Quantum Max Cut on a bipartite graph with 9 vertices and 12 edges, with weights

On 9 qubits, hᵢⱼ = (1 − SWAPᵢⱼ)/2 projects on a singlet. Bound the top eigenvalue λ of Σ w hᵢⱼ over the 12 edges:
w = 3 on 2–3, 4–5, 5–6, 5–7, 5–8, 5–9
w = 1 on 1–2, 3–4, 3–6, 3–7, 3–8, 3–9

Bounds are rounded outwards (lower ones down, upper ones up). Percentages come from the printed bounds, and the share of λ that the cut achieves is rounded down.

Any state's score bounds λ from below. A maximum cut, {1,3,5} | {2,4,6,7,8,9}, takes every edge, and scores 24/2 as a product state. Singlets on the matching 2–3, 4–5 leave 1/4 on the other edges, and score 6 + 18/4 = 10.5.

From above, a star of d edges has Σh ≤ (d+1)/2, so the positive parts of 2⟨h⟩ − 1 form a fractional matching. Its dual, yᵢ + yⱼ ≥ w with y = 3 on {5}, 2 on {3} and 1 on {2} (0 elsewhere), gives λ ≤ (24 + 6)/2 = 15.

Squares of Hermitian operators are nonnegative, and expand by h² = h and {hᵢⱼ, hᵢₖ} = (hᵢⱼ + hᵢₖ − hⱼₖ)/2.
  (3 − 2(h₁₂ + h₂₃))² = 9 − 6(h₁₂ + h₂₃) − 2h₁₃, weight 9
  (4 − 2h₂₃ − (h₃₄ + h₃₆ + h₃₇ + h₃₈ + h₃₉))² ≤ 16 − 7h₂₃ − 4(h₃₄ + h₃₆ + h₃₇ + h₃₈ + h₃₉) (non-edges dropped), weight 4
  (9 − 5h₂₃ − 2(h₃₄ + h₃₆ + h₃₇ + h₃₈ + h₃₉))² ≤ 81 − 40h₂₃ − 19(h₃₄ + h₃₆ + h₃₇ + h₃₈ + h₃₉) (non-edges dropped), weight 2
  (3 − (h₄₅ + h₅₆ + h₅₇ + h₅₈ + h₅₉))² = 9 − 3(h₄₅ + h₅₆ + h₅₇ + h₅₈ + h₅₉) − 0.5(h₄₆ + h₄₇ + h₄₈ + h₄₉ + h₆₇ + h₆₈ + h₆₉ + h₇₈ + h₇₉ + h₈₉), weight 54
The weighted sum is ≥ 0, with constant 9×9 + 4×16 + 2×81 + 54×9 = 793. Dropping non-edges, each coefficient of −h should reach 54w:
  1–2: 9×6 = 54
  2–3: 9×6 + 4×7 + 2×40 = 162
  3–4, 3–6, 3–7, 3–8, 3–9: 4×4 + 2×19 = 54
  4–5, 5–6, 5–7, 5–8, 5–9: 54×3 = 162
So λ ≤ 793/54 < 14.6852.

Diagonalization certifies 14.52958 ≤ λ ≤ 14.52959. Measured from the lower end, the stars are 3.2% off and these squares 1.1%. At level k of a hierarchy, a semidefinite program finds the best sum of squares of degree-k polynomials in Paulis or swaps:
  Pauli level 1 (11 moments): λ ≤ 24.0001, 65% off
  swap level 1 (43 moments): λ ≤ 14.5436, 0.096% off
  Pauli level 2 (43 moments): λ ≤ 14.5308, 0.0084% off
  swap level 1 plus products of two edges (53 moments): λ ≤ 14.52959, <0.001% off

Uncertified ⟨h⟩ at swap level 1 (in brackets, the top eigenstate), for one edge of each symmetry class: 0.72 (0.71) on 1–2, 0.74 (0.74) on 2–3, 0.52 (0.52) on 3–4, 0.60 (0.60) on 4–5.

Total spin 9/2 scores 0. For each lower total spin S, the top eigenvalue, and its bound from swap level 1 with ⟨hS²⟩ = S(S+1)⟨h⟩ imposed:
  S = 7/2, irrep [8,1], dimension 9 − 1 = 8: x/2 ≈ 9.136, where x⁴ − 32x³ + 291x² − 756x + 405 = 0; bound 9.136
  S = 5/2, irrep [7,2], dimension 36 − 9 = 27: 14.018; bound 14.020
  S = 3/2, irrep [6,3], dimension 84 − 36 = 48: x/2 ≈ 14.530, where x⁴ − 80x³ + 2247x² − 25200x + 84861 = 0; bound 14.533
  S = 1/2, irrep [5,4], dimension 126 − 84 = 42: x/2 ≈ 12.634, where x⁴ − 72x³ + 1861x² − 20106x + 73765 = 0; bound 12.649
Only S = 3/2 has a bound reaching λ.

By the printed squares alone, the cut achieves 12/14.6852 ≥ 81.7% of λ.